Density-matrix bounds for the dicyanamide ion (C₂N₃⁻) as N1–C1–N2 bends, (6e, 5o)

The model geometry is planar C2v, with these bond lengths in Å: C1–N1, C2–N3 1.16; C1–N2, C2–N2 1.26. Angles: N1–C1–N2 180°, N2–C2–N3 180°, C2–N2–C1 141°. From there the angle N1–C1–N2 is set to θ = 90°, 105°, 120°, 135°, 150°, 165° and 180°, the two arms turning rigidly in the molecular plane, so that the dihedral C2–N2–C1–N1 is 0°. At each point H is the Coulomb Hamiltonian of 6 electrons in the 5 natural orbitals of a ¹A′ CASSCF/cc-pVDZ solution, with 14 inner orbitals (14 a′) kept full. This finite model is defined by its integrals in double precision, and its lower bounds say nothing about the continuum.

Orbitals at 165° (Cs labels; main atomic weights):
1 (a″): π(C1–N2, C2–N2); N2 2p 71%, C1 2p 14%
2 (a″): π(C1–N1, C2–N3); N1 2p 29%, C1 2p 24%, N3 2p 24%
3 (a″): mixed π; N3 2p 38%, N1 2p 34%
4 (a″): π*(C1–N1, C2–N3); C2 2p 27%, C1 2p 26%, N3 2p 24%
5 (a″): π*(C–N); C1 2p 26%, C2 2p 25%, N2 2p 18%

E(θ) is H's lowest singlet eigenvalue, in millihartree (mEh) from −239.095 hartree. The correlation energy will mean its depth below the restricted Hartree–Fock solution of H that is reached from Φ, the closed-shell determinant of these orbitals with most weight in that state. How do the lower bounds hold up along this path, and do MP2 or coupled cluster fall below them?

Energy bounds are rounded outwards (lower ones down, upper ones up), and MP2, CCSD and CCSD(T) energies towards E. The bounds' gaps, and the percentages that follow, come from the printed numbers, and are rounded up where marked ≤.

⟨H⟩ is linear in the one- and two-electron density matrices (the moments), so its minimum under conditions that every state obeys is a lower bound, here certified in interval arithmetic. The minimizing moments are called the optimum. With annihilators a, occupations n = a†a and their total N, ⟨B†B⟩ ≥ 0 for any linear combination B of monomials aa (D), a†a† (Q) or a†a (G). For aaa (T1) or a†aa (T2), the three-electron terms cancel in ⟨B†B + BB†⟩ ≥ 0. The moments are spin-invariant, and obey the sum rules ⟨X(N − 6)⟩ = ⟨XS_z⟩ = 0 for X = 1 or a†a.

Full CI gives the trial state Ψ (¹A′), which is numerically exact, so the gaps below are the lower bounds' own slack.
θ | natural occupations | weight of Φ | correlation energy | E ≤
90° | 2.00 1.97 1.95 0.05 0.03 | 0.96 | 42.0 | 152.227
105° | 2.00 1.97 1.95 0.05 0.03 | 0.96 | 42.5 | 118.541
120° | 2.00 1.97 1.95 0.05 0.03 | 0.96 | 45.0 | 63.180
135° | 2.00 1.96 1.95 0.06 0.04 | 0.95 | 46.6 | 12.349
150° | 2.00 1.96 1.95 0.06 0.04 | 0.95 | 47.2 | −24.622
165° | 2.00 1.96 1.95 0.06 0.04 | 0.95 | 47.5 | −47.743
180° | 2.00 1.96 1.95 0.06 0.04 | 0.95 | 47.5 | −57.853

Lower bounds, with each gap as a share of the correlation energy:
θ | DQ | DQG | DQG+T1 | DQG+T1+T2
90° | 137.91 (34%) | 151.188 (2.5%) | 152.062 (0.39%) | 152.225 (≤ 0.0048%)
105° | 101.06 (41%) | 117.131 (3.3%) | 118.329 (0.50%) | 118.539 (≤ 0.0048%)
120° | 43.61 (43%) | 61.573 (3.6%) | 62.942 (0.53%) | 63.178 (≤ 0.0045%)
135° | −7.8 (43%) | 10.723 (3.5%) | 12.105 (0.52%) | 12.347 (≤ 0.0043%)
150° | −45.0 (43%) | −26.234 (3.4%) | −24.867 (0.52%) | −24.624 (≤ 0.0043%)
165° | −68.1 (43%) | −49.339 (3.4%) | −47.987 (0.51%) | −47.745 (≤ 0.0043%)
180° | −78.0 (42%) | −59.435 (3.3%) | −58.094 (0.51%) | −57.855 (≤ 0.0043%)
mean seconds | 0.06 | 0.1 | 0.2 | 0.7

Next is the DQG optimum, uncertified. An eigenvalue is the least value of a condition's mean square over B with coefficients of norm 1 (– if above −10⁻⁵).
θ | DQG gap | largest difference from Ψ's occupations | T1 eigenvalue | T2 eigenvalue | gap closed by T1
90° | 1.039 | 0.0022 | −0.0022 | −0.0029 | 84%
105° | 1.410 | 0.0032 | −0.0029 | −0.0037 | 85%
120° | 1.607 | 0.0040 | −0.0033 | −0.0042 | 85%
135° | 1.626 | 0.0041 | −0.0032 | −0.0042 | 85%
150° | 1.612 | 0.0042 | −0.0031 | −0.0041 | 85%
165° | 1.596 | 0.0041 | −0.0030 | −0.0041 | 85%
180° | 1.582 | 0.0041 | −0.0030 | −0.0041 | 85%

At 90°, Ψ has the leading weights |22200⟩ 0.961, |22020⟩ 0.019, |20202⟩ 0.0078 (digits are occupations of that point's natural orbitals, in order). The DQG optimum violates T2, for example on orbitals 2 [π(C1–N1)] and 3 [π(C2–N3)]. Take B₁ = a†₂↓a₃↑a₂↑ and B₂ = a†₃↓a₃↑a₂↑ (braces are anticommutators).
rounded mean of | Ψ | DQG
{B₁†, B₁} = n₂↑(1−n₂↓)n₃↑ + (1−n₂↑)n₂↓(1−n₃↑) = n₂↓ − n₂↑n₂↓ + n₂↑n₃↑ − n₂↓n₃↑ | 0.00032 | 0.00063
{B₂†, B₂} = n₂↑n₃↑(1−n₃↓) + (1−n₂↑)(1−n₃↑)n₃↓ | 0.00023 | 0.00006
{B₁†, B₂} = −[n₂↑n₃↑ − (1−n₂↑)(1−n₃↑)]a†₃↓a₂↓ = (1 − n₂↑ − n₃↑)a†₃↓a₂↓ | −0.00012 | −0.00068
In the last column the cross term's size exceeds the Cauchy–Schwarz limit √(0.00063×0.00006) = 0.00019. For B = B₁ + B₂, ⟨B†B + BB†⟩ = 0.00063 + 0.00006 − 2×0.00068 = −0.00067, against 0.00031 in Ψ. Alone, this 2×2 block, the better of two tried, gives E ≥ 151.210, closing 2.1% of the gap.

At 135°, where the DQG gap is largest in mEh, Ψ has the leading weights |22200⟩ 0.955, |21111⟩ 0.016, |22020⟩ 0.012. The DQG optimum violates T2, for example on orbitals 2 [π(C1–N1, C2–N3)] and 3 [mixed π]. For B = a†₃↓a₃↑a₂↑, {B†, B} = n₂↑n₃↑(1−n₃↓) + (1−n₂↑)(1−n₃↑)n₃↓ = n₃↓ + n₂↑n₃↑ − n₂↑n₃↓ − n₃↑n₃↓ has the mean 0.0003 in Ψ, but −0.0004 in that optimum. Alone, this inequality gives E ≥ 10.742, closing 1.2% of the gap.

That optimum also violates T1, for example on orbitals 2 [π(C1–N1, C2–N3)], 3 [mixed π] and 5 [π*(C–N)]. Take B₁ = a₅↑a₃↓a₃↑, B₂ = a₅↑a₃↓a₂↑ and B₃ = a₅↑a₂↓a₂↑.
rounded mean of | Ψ | DQG
{B₁†, B₁} = n₃↑n₃↓n₅↑ + (1−n₃↑)(1−n₃↓)(1−n₅↑) = 1 − n₃↑ − n₃↓ − n₅↑ + n₃↑n₃↓ + n₃↑n₅↑ + n₃↓n₅↑ | 0.01738 | 0.01911
{B₂†, B₂} = n₂↑n₃↓n₅↑ + (1−n₂↑)(1−n₃↓)(1−n₅↑) | 0.01048 | 0.00996
{B₃†, B₃} = n₂↑n₂↓n₅↑ + (1−n₂↑)(1−n₂↓)(1−n₅↑) | 0.01142 | 0.00692
{B₁†, B₂} = [n₃↓n₅↑ − (1−n₃↓)(1−n₅↑)]a†₃↑a₂↑ = −(1 − n₃↓ − n₅↑)a†₃↑a₂↑ | 0.00472 | 0.00390
{B₁†, B₃} = [n₅↑ + (1−n₅↑)]a†₃↑a†₃↓a₂↓a₂↑ = a†₃↑a†₃↓a₂↓a₂↑ | 0.01011 | 0.00974
{B₂†, B₃} = [n₂↑n₅↑ − (1−n₂↑)(1−n₅↑)]a†₃↓a₂↓ = −(1 − n₂↑ − n₅↑)a†₃↓a₂↓ | −0.00211 | −0.00293
For B = B₁ − B₂ − 2B₃, the last column gives ⟨B†B + BB†⟩ = 0.01911 + 0.00996 + 4×0.00692 − 2×0.00390 − 4×0.00974 − 4×0.00293 = −0.00173, against 0.01522 in Ψ. Alone, this 3×3 block gives E ≥ 10.731, closing 0.5% of the gap.

At 165°, Ψ has the leading weights |22200⟩ 0.954, |21111⟩ 0.019, |22020⟩ 0.011. The DQG optimum violates T2, for example on orbitals 2 [π(C1–N1, C2–N3)] and 3 [mixed π]. For B = a†₃↓a₃↑a₂↑, {B†, B} = n₂↑n₃↑(1−n₃↓) + (1−n₂↑)(1−n₃↑)n₃↓ = n₃↓ + n₂↑n₃↑ − n₂↑n₃↓ − n₃↑n₃↓ has the mean 0.0003 in Ψ, but −0.0005 in that optimum. Alone, this inequality gives E ≥ −49.315, closing 1.5% of the gap.

That optimum also violates T1, for example on orbitals 2 [π(C1–N1, C2–N3)], 3 [mixed π] and 5 [π*(C–N)]. Take B₁ = a₅↑a₃↓a₃↑ and B₂ = a₅↑a₂↓a₂↑.
rounded mean of | Ψ | DQG
{B₁†, B₁} = n₃↑n₃↓n₅↑ + (1−n₃↑)(1−n₃↓)(1−n₅↑) = 1 − n₃↑ − n₃↓ − n₅↑ + n₃↑n₃↓ + n₃↑n₅↑ + n₃↓n₅↑ | 0.01516 | 0.01771
{B₂†, B₂} = n₂↑n₂↓n₅↑ + (1−n₂↑)(1−n₂↓)(1−n₅↑) | 0.01146 | 0.00657
{B₁†, B₂} = [n₅↑ + (1−n₅↑)]a†₃↑a†₃↓a₂↓a₂↑ = a†₃↑a†₃↓a₂↓a₂↑ | 0.01166 | 0.01115
In the last column the cross term's size exceeds the Cauchy–Schwarz limit √(0.01771×0.00657) = 0.01079. For B = 2B₁ − 3B₂, ⟨B†B + BB†⟩ = 4×0.01771 + 9×0.00657 − 12×0.01115 = −0.00383, against 0.02386 in Ψ. Alone, this 2×2 block gives E ≥ −49.334, closing 0.3% of the gap.

MP2, CCSD (iterated from the CISD amplitudes) and CCSD(T) are floating-point values for the same H, on the restricted Hartree–Fock solution that Φ relaxes to.
θ | HOMO–LUMO gap (hartree) | MP2 | CCSD | CCSD(T)
90° | 0.67 | 167.8 | 152.318 | 152.251
105° | 0.66 | 134.1 | 118.663 | 118.573
120° | 0.64 | 79.8 | 63.326 | 63.218
135° | 0.64 | 29.7 | 12.501 | 12.388
150° | 0.64 | −6.9 | −24.470 | −24.584
165° | 0.64 | −29.9 | −47.593 | −47.706
180° | 0.65 | −40.0 | −57.704 | −57.816
All the values shown lie above the upper bounds, and so above E.

One point's lower bound and another's upper bound enclose E(90°) − E(180°), which the trial energies put at 210.08.
conditions | at least | at most | width over that
DQG | 151.188 − (−57.853) = 209.041 | 152.227 − (−59.435) = 211.662 | 1.2%
DQG+T1 | 152.062 − (−57.853) = 209.915 | 152.227 − (−58.094) = 210.321 | 0.19%
DQG+T1+T2 | 152.225 − (−57.853) = 210.078 | 152.227 − (−57.855) = 210.082 | 0.0019%
DQG proves that 180° is the lowest of these points in this orbital space, whereas DQ cannot rule out 165°.